Weighted clusters for the spin-1/2 Heisenberg model on the square-octagon lattice with the short diagonals of its octagons, J = (1, 0.6, 0.6)

Spins 1/2 sit on the infinite square-octagon lattice with the short diagonals of its octagons. Its 2D cell has four sites (A1 to A4), and A4(1,0) is A4 shifted by (1,0) cells. Each cell's 14 bonds form three symmetry classes:
class 1, J₁ = 1: A1–A2, A1–A4(1,0), A2–A3, A3–A4(1,0) (making squares)
class 2, J₂ = 0.6: A1–A3(0,−1), A2–A4 (making dimers)
class 3, J₃ = 0.6: A1–A2(1,0), A1–A2(0,−1), A1–A4, A1–A4(1,−1), A2–A3(−1,0), A2–A3(0,−1), A3–A4, A3–A4(1,1) (short diagonals, making separate nets)
H = Σ J Sᵢ·Sⱼ counts each bond once, with ħ = 1. Bound the ground-state energy per site, e.

Bounds are rounded outwards (lower ones down, upper ones up). Unless stated otherwise, gaps and percentages come from the printed numbers.

Let c₁, c₂, c₃ be the means of ⟨S·S⟩ over each class. Then e = c₁ + 0.3 c₂ + 1.2 c₃. Adding angular momenta shows 2c₁ ≥ −1 on a two-arm star (A1, A2, A4(1,0)), 2c₁ + 4c₃ ≥ −2 on a six-arm star (A1, A2, A4, A2(1,0), A2(0,−1), A4(1,0), A4(1,−1)) and c₁ + c₂ + c₃ ≥ −3/4 on a triangle (A1, A2, A4). Multiplying by 0.125, 0.225 and 0.3 and summing gives e ≥ −0.8000.

Any state bounds e from above. These repeat a unit along the given cell vectors, perhaps with commuting or disjoint gates on top, so that interval arithmetic can evaluate them on the infinite lattice.
optimized unit | repeated by | e ≤
four unentangled spins | (1,0) (0,1) | −0.475 + 10⁻⁶
four spins with 14 commuting gates exp(−iθSᶻSᶻ), one a bond, in local axes | (1,0) (0,1) | −0.5881
one 16-site cluster | (2,0) (1,−2) | −0.5887
one 16-site cluster joined by four 4-site gates | (2,0) (0,2) | −0.5985

For Anderson's cluster bound, spread one cell's total couplings, 4 for c₁, 1.2 for c₂ and 4.8 for c₃, over the matching terms in a cluster, to make an operator W. Averaged over its symmetry copies, ⟨W⟩ = 4e in the ground state, so e ≥ λ/4 for its lowest eigenvalue λ. The weights can be tuned, and other terms added with weights that cancel over equivalent places, since neither changes that average. These are six of 50 clusters tried with tuned weights, each the best trade-off of bound and simplicity in its size range, except III, picked as a weaker contrast:
I, A1 with four of its seven neighbours: A1, A2, A4(1,0), A4, A2(1,0)
II, A1 with its seven neighbours: A1, A3(0,−1), A2, A4(1,0), A2(0,−1), A4(1,−1), A4, A2(1,0)
III, a class-3 square with four of its 16 neighbours: A1, A4, A3(−1,−1), A2(0,−1), A2, A1(−1,0), A3(0,−1), A4(0,−1)
IV, A1 with its seven neighbours and three further sites: A1, A3(0,−1), A2, A4(1,0), A3, A4, A2(1,0), A2(0,−1), A4(1,−1), A4(0,−1), A2(1,−1)
V, a class-2 bond with its eight neighbours and two further sites: A1, A3(0,−1), A2, A2(0,−1), A4(1,0), A4(1,−1), A3, A1(0,−1), A4, A2(1,0), A4(0,−1), A2(1,−1)
VI, a class-1 square with its twelve neighbours: A1, A2, A3, A4(1,0), A4, A1(0,1), A2(1,0), A3(0,−1), A1(1,0), A1(−1,0), A2(0,1), A2(0,−1), A3(1,0), A3(−1,0), A4(1,1), A4(1,−1)

The table has certified lower bounds on e, with the number of free weights in brackets. The gap is from a row's best bound to the best trial state's energy, relative to that energy's magnitude, 0.5985.
cluster | sites | bonds by class | equal weights | tuned weights | added pair terms | added four-site terms | gap | seconds
I | 5 | 2+2+2 | −0.7533 | none free | none free | none free | 26% | <0.1
II | 8 | 4+3+6 | −0.6991 | −0.6720 (4) | −0.6720 (5) | −0.6720 (13) | 12% | 0.2
III | 8 | 4+4+8 | −0.8617 | none free | none free | none free | 44% | <0.1
IV | 11 | 6+5+10 | −0.6788 | −0.6643 (8) | −0.6634 (17) | not run | 11% | 0.7
V | 12 | 8+5+12 | −0.6854 | −0.6632 (4) | −0.6628 (7) | −0.6627 (28) | 11% | 1
VI | 16 | 12+4+16 | −0.7021 | −0.6572 (2) | −0.6551 (4) | not run | 9.5% | 16
On VI, tuned weights close 43% of the gap from −0.7021 and added pair terms 2.0%. The 5 sites of I beat the 8 of III by 0.1084.

Number the sites of VI from 1 to 16. Each row's terms share its weight evenly.
for | terms | equal weight | mean in a ground state of that W | tuned weight
c₁ | 1–2, 1–4, 2–3, 3–4 | 4/3 | −0.289 | 3.5
c₁ | 5–10, 5–14, 6–11, 6–15, 7–9, 7–13, 8–12, 8–16 | 8/3 | −0.448 | 0.5
c₂ | 1–8, 2–5, 3–6, 4–7 | 1.2 | 0.228 | 1.2
c₃ | 1–5, 1–7, 2–6, 2–8, 3–5, 3–7, 4–6, 4–8 | 2.4 | −0.258 | 2.5
c₃ | 1–12, 1–16, 2–10, 2–14, 3–11, 3–15, 4–9, 4–13 | 2.4 | −0.368 | 2.3
Equal weights let c₁ be −0.448 on 5–10 but −0.289 on the equivalent 1–2. Tuning gives these two terms the weights 0.063 and 0.88, and both means become −0.380 in a mixture of the tuned W's lowest states. For total Sᶻ = 0, 1, 2, 3, 4, W's lowest levels are −2.6289, −2.5994, −2.5391, −2.4447, −2.3091, and no other sector goes below the least of them. With these rounded weights, interval Cholesky factorization proves W ≥ −2.6289, so e ≥ −0.6573. The table's −0.6572 comes from a separate certificate, with the weights tuned to seven decimals.

That optimum still tells apart operators that the lattice makes equivalent. Added terms equalize the sets (a) and (b) in turn.
set | added terms | mean just before its turn | weight
(a) | S·S on 1–3, 2–4 | 0.238 | −0.5
(a) | S·S on 9–13, 10–14, 11–15, 12–16 | 0.250 | 0.5
(b) | S·S on 5–6, 5–8, 6–7, 7–8 | −0.228 | 0.1
(b) | S·S on 9–16, 10–12, 11–14, 13–15 | −0.301 | −0.1
The five earlier weights are now 3.4, 0.6, 1.2, 2.4, 2.4. With this rounding, W ≥ −2.6206, so e ≥ −0.6552, a gain of 0.0021. With unrounded weights, the two steps bring 85% and 15% of the gain. The table's −0.6551 comes from a separate certificate, with the weights tuned to seven decimals.

The best lower bound is the table's entry for VI with added pair terms, whose certificate isn't printed. So −0.6551 ≤ e ≤ −0.5985, which is 0.1235 to 0.1801 below the unentangled state's −0.475. Diagonalizing 20 sites with periods (2,−1) (1,2) gives an uncertified −0.6429.
uncertified mean | optimum of cluster VI | best trial state | difference × coefficient in e
c₁ | −0.3825 | −0.3787 | 0.0038
c₂ | 0.2319 | 0.2084 | −0.0071
c₃ | −0.2851 | −0.2353 | 0.0598
The last column adds up to 0.0565, which differs from cluster VI's gap of 0.0566 owing to rounding.

Retuning cluster V, without added terms, at other values of J₂ gives these bounds, beside its uncertified means:
J₂ | e ≥ | c₁ | c₂ | c₃
0 | −0.7299 | −0.38 | 0.23 | −0.29
0.2 | −0.7073 | −0.38 | 0.22 | −0.29
0.4 | −0.6850 | −0.38 | 0.22 | −0.29
0.8 | −0.6420 | −0.38 | 0.21 | −0.28
1 | −0.6219 | −0.38 | 0.19 | −0.28
1.4 | −0.5935 | −0.34 | 0.06 | −0.25
Used as a trial state at another J₂, the original ground state has energy e + (0.5 c₂)(J₂ − 0.6), which can't be below that row's bound. Since e ≤ −0.5985, J₂ = 1.4 gives c₂ ≥ (−0.5935 + 0.5985)/0.4 ≥ 0.012.